One electron in SO₂³¹⁺, with neighbouring nuclei 1.2 bohr apart

Nuclei of charges 16, 8 and 8 are fixed in that order on a line, 1.2 bohr apart. In atomic units and in the continuum, an electron has h = −∇²/2 − Σ Zₖ/rₖ. Bound its lowest level E.

Final and intermediate bounds are rounded outwards (lower ones down, upper ones up), with their coefficients rounded in the safe direction. Gaps come from the printed bounds.

1. The united atom. With kinetic shares 1/2, 1/4, 1/4, h is an average of atoms of charge 32, so E ≥ −32²/2 = −512.

2. A ball around each nucleus. For any vector field F, −∇² ≥ div F − F². Take F outward, of size Z(1 − x²) with x = r/a, in disjoint balls of radius a, and zero outside. In a ball that leaves the potential −W, with W ≤ Z²(1 − x²)²/2 + 2Zx/a + Σ Zₖ/(dₖ − ax), summed over the other nuclei at distances dₖ. That sum is convex, so it lies below its chord. The resulting quartic is convex for x ≥ 0.6, and below that x² − x⁴/2 ≥ 0.82x². Outside the balls the attraction is harmonic, so it peaks on a surface, where it's below W. Hence E ≥ −max W.
Nucleus 1, a = 0.78: the chord runs from 8/1.2 + 8/2.4 = 10 to 8/0.42 + 8/1.62 ≤ 23.99, so
W ≤ 138 + 55.02x − 256x² + 128x⁴ ≤ max(138 + 55.02²/(4·209.92), 65.02) ≤ 141.7.
Nucleus 2, a = 0.42: the chord runs from 24/1.2 = 20 to 24/0.78 ≤ 30.77, so
W ≤ 52 + 48.87x − 64x² + 32x⁴ ≤ max(52 + 48.87²/(4·52.48), 68.87) ≤ 68.9.
Nucleus 3, a = 0.42: the chord runs from 8/1.2 + 16/2.4 ≤ 13.34 to 8/0.78 + 16/1.98 ≤ 18.34, so
W ≤ 45.34 + 43.10x − 64x² + 32x⁴ ≤ max(45.34 + 43.10²/(4·52.48), 56.44) ≤ 56.5.
So E ≥ −141.7.

3. A trial state. Put e^(−s) at nucleus 1, with s = 16r. Its kinetic energy is (1/2)·16², and its potential is 16·v(s), with v = 1/s − (1/s + 1)e^(−2s).
Charge 16 at the centre: v = 1.
Charge 8 at distance 1.2: s = 19.2 and v ≥ 0.052083.
Charge 8 at distance 2.4: s = 38.4 and v ≥ 0.026041.
So E ≤ (1/2)·16² − 16·(16 + 8·0.052083 + 8·0.026041) ≤ −137.9.

Result: −141.7 ≤ E ≤ −137.9. Relative to the trial state's total binding, 137.9, the gaps are 271% (united atom) and 2.8% (balls). The nuclei repel by 192/1.2 + 128/2.4 ≥ 213.3, so the total is at least 71.6, above the −128 of separated nuclei.

Second case. Nuclei of charges 16, 8 and 8 are fixed in that order on a line, 1.65 bohr apart.

1. The united atom. As in the last case.

2. A ball around each nucleus.
Nucleus 1, a = 1.0725: the chord runs from 8/1.65 + 8/3.3 ≤ 7.273 to 8/0.5775 + 8/2.2275 ≤ 17.45, so
W ≤ 135.273 + 40.02x − 256x² + 128x⁴ ≤ max(135.273 + 40.02²/(4·209.92), 47.293) ≤ 137.2.
Nucleus 2, a = 0.5775: the chord runs from 24/1.65 ≤ 14.55 to 24/1.0725 ≤ 22.38, so
W ≤ 46.55 + 35.54x − 64x² + 32x⁴ ≤ max(46.55 + 35.54²/(4·52.48), 50.09) ≤ 52.6.
Nucleus 3, a = 0.5775: the chord runs from 8/1.65 + 16/3.3 ≤ 9.697 to 8/1.0725 + 16/2.7225 ≤ 13.34, so
W ≤ 41.697 + 31.35x − 64x² + 32x⁴ ≤ max(41.697 + 31.35²/(4·52.48), 41.047) ≤ 46.4.
So E ≥ −137.2.

3. A trial state. Put e^(−s) at nucleus 1, with s = 16r. Its kinetic energy is (1/2)·16², and its potential is 16·v(s), with v = 1/s − (1/s + 1)e^(−2s).
Charge 16 at the centre: v = 1.
Charge 8 at distance 1.65: s = 26.4 and v ≥ 0.037878.
Charge 8 at distance 3.3: s = 52.8 and v ≥ 0.018939.
So E ≤ (1/2)·16² − 16·(16 + 8·0.037878 + 8·0.018939) ≤ −135.2.

Result: −137.2 ≤ E ≤ −135.2. Relative to the trial state's total binding, 135.2, the gaps are 279% (united atom) and 1.5% (balls). A Gaussian basis gives −135.3 (uncertified), 1.9 above the lower bound and 0.1 below the upper. The nuclei repel by 192/1.65 + 128/3.3 ≥ 155.1, so the total is at least 17.9, above the −128 of separated nuclei.

Third case. Nuclei of charges 16, 8 and 8 are fixed in that order on a line, 2 bohr apart.

1. The united atom. As in the last case.

2. A ball around each nucleus.
Nucleus 1, a = 1.3: the chord runs from 8/2 + 8/4 = 6 to 8/0.7 + 8/2.7 ≤ 14.40, so
W ≤ 134 + 33.02x − 256x² + 128x⁴ ≤ max(134 + 33.02²/(4·209.92), 39.02) ≤ 135.3.
Nucleus 2, a = 0.7: the chord runs from 24/2 = 12 to 24/1.3 ≤ 18.47, so
W ≤ 44 + 29.33x − 64x² + 32x⁴ ≤ max(44 + 29.33²/(4·52.48), 41.33) ≤ 48.1.
Nucleus 3, a = 0.7: the chord runs from 8/2 + 16/4 = 8 to 8/1.3 + 16/3.3 ≤ 11.01, so
W ≤ 40 + 25.87x − 64x² + 32x⁴ ≤ max(40 + 25.87²/(4·52.48), 33.87) ≤ 43.2.
So E ≥ −135.3.

3. A trial state. Put e^(−s) at nucleus 1, with s = 16r. Its kinetic energy is (1/2)·16², and its potential is 16·v(s), with v = 1/s − (1/s + 1)e^(−2s).
Charge 16 at the centre: v = 1.
Charge 8 at distance 2: s = 32 and v ≥ 0.031249.
Charge 8 at distance 4: s = 64 and v ≥ 0.015624.
So E ≤ (1/2)·16² − 16·(16 + 8·0.031249 + 8·0.015624) ≤ −133.9.

Result: −135.3 ≤ E ≤ −133.9. Relative to the trial state's total binding, 133.9, the gaps are 282% (united atom) and 1.0% (balls). A Gaussian basis gives −134.0 (uncertified). The nuclei repel by 192/2 + 128/4 = 128, so the total is at least −7.3, above the −128 of separated nuclei.